Replacing the long-range repulsion in a 14-dot piece of the square lattice by a short-range lower bound

The dots, with one orbital each, lie on a square grid:

 1   2   3   4   5
 6   7   8   9  10  11
                12  13  14

The 18 nearest-neighbour bonds are 1–2–3–4–5, 6–7–8–9–10–11, 12–13–14, 1–6, 2–7, 3–8, 4–9, 5–10, 10–12 and 11–13. The Hamiltonian is H = −t Σ hᵢⱼ + U Σ nᵢ↑nᵢ↓ + Σ Vᵢⱼnᵢnⱼ, where hᵢⱼ = Σσ (c†ᵢσ cⱼσ + h.c.) hops along a bond. Here t = 1 and U = 6, so energies are in units of t. The last sum has each pair of dots once. At r spacings apart, Vᵢⱼ is 1.6/r rounded to 0.01.

E₀ is the lowest energy of this finite extended Hubbard model with three electrons. How much of the repulsion can a short-range model keep, while staying below it as an operator?

Bounds are rounded outwards (lower ones down, upper ones up), and the uniform repulsion W is rounded down. Errors come from the printed numbers.

Up to one-body terms the repulsion is ½Σᵢⱼ Vᵢⱼnᵢnⱼ, with Vᵢᵢ = U. Some of its rows are:
dot 1: 6.00, 1.60, 0.80, 0.53, 0.40, 1.60, 1.13, 0.72, 0.51, 0.39, 0.31, 0.36, 0.30, 0.25
dot 2: 1.60, 6.00, 1.60, 0.80, 0.53, 1.13, 1.60, 1.13, 0.72, 0.51, 0.39, 0.44, 0.36, 0.30
dot 3: 0.80, 1.60, 6.00, 1.60, 0.80, 0.72, 1.13, 1.60, 1.13, 0.72, 0.51, 0.57, 0.44, 0.36
dot 4: 0.53, 0.80, 1.60, 6.00, 1.60, 0.51, 0.72, 1.13, 1.60, 1.13, 0.72, 0.72, 0.57, 0.44
dot 5: 0.40, 0.53, 0.80, 1.60, 6.00, 0.39, 0.51, 0.72, 1.13, 1.60, 1.13, 0.80, 0.72, 0.57
dot 6: 1.60, 1.13, 0.72, 0.51, 0.39, 6.00, 1.60, 0.80, 0.53, 0.40, 0.32, 0.39, 0.31, 0.26

Put xᵢ = nᵢ − ρᵢ, with ρ = (0.21, 0.27, 0.22, 0.22, 0.13, 0.21, 0.26, 0.21, 0.2, 0.25, 0.2, 0.18, 0.33, 0.11) rounded from the density of H's numerical ground state, so that Σxᵢ = 0; all eigenvalues below are on such neutral vectors. If V − W is positive semidefinite on them, dropping ½x·(V − W)x can only lower the energy. This is Onsager's argument, and it leaves the repulsion W and a one-body potential. The simpler model's ground state, tried in the full H, also gives an upper bound. A uniform on-site W can be as large as V's least eigenvalue, 3.662, whose charge pattern is (0.17, −0.33, 0.39, −0.35, 0.20, −0.18, 0.33, −0.41, 0.37, −0.29, 0.08, 0.06, −0.04, −0.01). With W = 3.66, the dropped term's mean in H's numerical ground state is spread over V's eigenvectors as follows.

eigenvalue v | ⟨x²⟩ along it | ½(v − 3.66)⟨x²⟩
3.662 | 0.2220 | 0.0002
3.829 | 0.2304 | 0.019
3.954 | 0.2313 | 0.034
4.142 | 0.2218 | 0.053
4.250 | 0.2096 | 0.062
4.476 | 0.1911 | 0.078
4.624 | 0.2030 | 0.098
4.900 | 0.1938 | 0.120
5.071 | 0.1893 | 0.134
5.535 | 0.1641 | 0.154
5.789 | 0.1637 | 0.174
7.330 | 0.0982 | 0.180
9.570 | 0.0492 | 0.145

A small semidefinite program then chooses, for each of three ranges, a W that is positive semidefinite on neutral vectors and makes that mean nearly least, and V − W ⪰ 0 is checked exactly after rounding. The longest-ranged W is not shown. The table has each entry where some W isn't 0.

dot or pair | V | W on-site | W up to one bond
1 | 6.00 | 3.99 | 5.09
2 | 6.00 | 3.53 | 4.48
3 | 6.00 | 3.65 | 4.74
4 | 6.00 | 3.48 | 4.42
5 | 6.00 | 4.21 | 4.64
6 | 6.00 | 3.90 | 5.07
7 | 6.00 | 3.65 | 4.44
8 | 6.00 | 3.46 | 4.74
9 | 6.00 | 3.76 | 4.29
10 | 6.00 | 3.32 | 4.44
11 | 6.00 | 4.39 | 4.26
12 | 6.00 | 4.32 | 4.72
13 | 6.00 | 3.51 | 4.81
14 | 6.00 | 4.80 | 5.02
1–2 | 1.60 | 0 | 0.50
1–6 | 1.60 | 0 | 0.76
2–3 | 1.60 | 0 | 0.52
2–7 | 1.60 | 0 | 0.13
3–4 | 1.60 | 0 | 0.47
3–8 | 1.60 | 0 | 0.48
4–5 | 1.60 | 0 | 0.44
4–9 | 1.60 | 0 | 0.22
5–10 | 1.60 | 0 | 0.41
6–7 | 1.60 | 0 | 0.48
7–8 | 1.60 | 0 | 0.51
8–9 | 1.60 | 0 | 0.41
9–10 | 1.60 | 0 | 0.37
10–11 | 1.60 | 0 | 0.29
10–12 | 1.60 | 0 | 0.43
11–13 | 1.60 | 0 | 0.30
12–13 | 1.60 | 0 | 0.54
13–14 | 1.60 | 0 | 0.69

Each interacting model's energy is certified by Cholesky factorization in every spin sector, in about 0.2 s. The best determinant found gives −5.085, which is 0.206 above the last row's upper bound. Errors are measured from that bound, as shares of this correlation energy.

W | largest eigenvalue of V − W | dropped term's mean in H's state | Σ⟨nᵢ↑nᵢ↓⟩ in the simpler model | E₀ ≥ | E₀ ≤ | lower bound's error
none (Hartree) | 9.57 | 5.585 | 0.14 | −11.222 | −4.684 | 2879%
uniform on-site | 5.91 | 1.251 | 0.05 | −6.617 | −5.197 | 644%
on-site | 5.72 | 1.102 | 0.05 | −6.471 | −5.189 | 573%
up to one bond | 3.90 | 0.370 | 0.03 | −5.688 | −5.258 | 193%
up to two bonds | 2.47 | 0.141 | 0.03 | −5.439 | −5.284 | 72%
all of V | 0.00 | 0.000 | 0.03 | −5.292 | −5.291 | –

Cutting V off in the fluctuations x, while keeping the one-body potential, isn't safe. Taking U alone or U and the bonds' Vᵢⱼ as W leaves least eigenvalues of −2.34 and −2.02 in V − W, and gives energies of about −3.815 and −4.821, both above E₀.